Electron capture from hydrogen (n = 4) into B⁴⁺ (n = 15)

An electron in ℝ³ has H = −½Δ − 5/r_A − 1/r_B in atomic units, with A and B fixed R apart. In ξ = (r_A+r_B)/R and η = (r_B−r_A)/R, the level 17uσ of BH⁵⁺ has axial angular momentum m = 0, one node in ξ and 15 nodes in η, and 18vσ has one more in η (the names are those of the united atom). How close do their energies E come for 120 ≤ R ≤ 180?

Bounds are rounded outwards (lower ones down, upper ones up). Percentages and the tables' bounds on the gap come from the printed numbers.

A's n = 15 parabolic state with n₁ = 1, n₂ = 13 has E ≈ −1/18 − 1/R − 54/R² − 2880/R³, and B's n = 4 state with n₂ = 2 has E ≈ −1/32 − 5/R − 30/R² + 360/R³. To order 1/R these uncertified curves meet at 4/(7/288) = 165, and with all their terms at 152. Their combinations have 13 + 2 = 15 or 16 nodes in η.

With E = −2p²/R², 2r_Ar_B(H−E) is the sum of X = −∂(ξ²−1)∂ + p²(ξ²−1) − 6Rξ on ξ > 1 and Y = −∂(1−η²)∂ + p²(1−η²) − 4Rη on |η| < 1. Both levels use X's second eigenvalue α, with Y's 16th or 17th β. Those never coincide, so 17uσ and 18vσ can't cross. As α + β grows with p and vanishes at a level, the level is above a trial energy exactly when α + β > 0 there. On Laguerre and Legendre series, X and Y are diagonal plus a sum of squares. Dropping the squares beyond a cut gives exact floors under α and β, and zeroing the coefficients beyond it gives ceilings.
At R = 149.87 and p = 27.25, 17uσ has α ≤ −787.26 and β ≤ 787.22, so α + β ≤ −0.04, and 18vσ has α ≥ −787.27 and β ≥ 787.37, so α + β ≥ 0.1. In Y, 742.6(1−η²) − 599.5η crests at η = −0.40 with the value 863.6, 76.4 above 17uσ's β ≈ 787.2, so the electron has to tunnel from B to A.

At 149.87, cuts at N Laguerre and L Legendre terms give:
N | L | 17uσ | 18vσ | apart by at least | time
4 | 35 | [−0.0841, −0.0661] | [−0.0742, −0.0641] | overlap | 30 ms
4 | 38 | [−0.0678, −0.0661] | [−0.0674, −0.0656] | overlap | 40 ms
5 | 41 | [−0.06623, −0.06611] | [−0.06613, −0.06607] | overlap | 40 ms
5 | 45 | [−0.0661358, −0.0661263] | [−0.0661130, −0.0661040] | 0.0000133 | 40 ms
6 | 45 | [−0.0661273, −0.0661266] | [−0.0661050, −0.0661043] | 0.0000216 | 40 ms
7 | 49 | [−0.0661268, −0.0661267] | [−0.0661045, −0.0661044] | 0.0000222 | 40 ms

From 120 to 180 the two trade places. The last column has each one's probability (uncertified) of being on B's side of the crest in Y's potential.
R | 17uσ | 18vσ | gap ≤ | on B
120 | [−0.0756, −0.0755] | [−0.0716, −0.0715] | 0.0041 | 0.96, 0.13
149.5 | [−0.066210, −0.066209] | [−0.066157, −0.066156] | 5.4×10⁻⁵ | 0.95, 0.05
149.75 | [−0.066152, −0.066151] | [−0.066124, −0.066123] | 2.9×10⁻⁵ | 0.78, 0.22
149.87 | [−0.06612677, −0.06612676] | [−0.06610448, −0.06610447] | 2.23×10⁻⁵ | 0.50, 0.50
150 | [−0.066106, −0.066105] | [−0.066079, −0.066078] | 2.8×10⁻⁵ | 0.19, 0.81
150.3 | [−0.066068, −0.066067] | [−0.066009, −0.066008] | 6.0×10⁻⁵ | 0.03, 0.97
180 | [−0.0636, −0.0635] | [−0.0601, −0.0600] | 0.0036 | <0.01, >0.99

A table says nothing between its rows, but the product RE falls as R grows, by the virial theorem. So on a stretch [x, y] the gap is at least (y × 18vσ's floor at y − x × 17uσ's ceiling at x)/y. For instance,
on [170.4, 180], (170.4×0.0641 − 180×0.0601)/180 ≥ 0.000581;
on [163.9, 170.4], (163.9×0.0647 − 170.4×0.0618)/170.4 ≥ 0.000431;
on [159.5, 163.9], (159.5×0.0651 − 163.9×0.063)/163.9 ≥ 0.000352;
on [149.874, 149.896], (149.874×0.066126 − 149.896×0.0660997)/149.896 ≥ 1.65×10⁻⁵;
on [149.852, 149.874], (149.852×0.0661301 − 149.874×0.0661038)/149.874 ≥ 1.65×10⁻⁵;
on [149.829, 149.852], (149.829×0.0661345 − 149.852×0.0661077)/149.852 ≥ 1.66×10⁻⁵;
on [123.6, 132.4], (123.6×0.0741 − 132.4×0.0688)/132.4 ≥ 0.000374;
on [120, 123.6], (120×0.0755 − 123.6×0.0707)/123.6 ≥ 0.00260.
41 stretches prove a gap of at least 1.50×10⁻⁵, 63 stretches (3.1 s) prove 2.05×10⁻⁵, and 126 stretches (6.5 s) prove 2.20×10⁻⁵. So the least gap is in [2.20×10⁻⁵, 2.23×10⁻⁵], which fixes it to 1.4%; its top end is 0.071% of hydrogen's n = 4 binding energy.

The slopes of the two series differ by 4/R² − 48/R³ − 9720/R⁴ = 0.000144 at R = 150. With that, Landau–Zener theory (no bound) gives even odds of capture in one passage at the radial speed π(2.23×10⁻⁵)²/(2 ln 2 × 0.000144) = 7.8×10⁻⁶.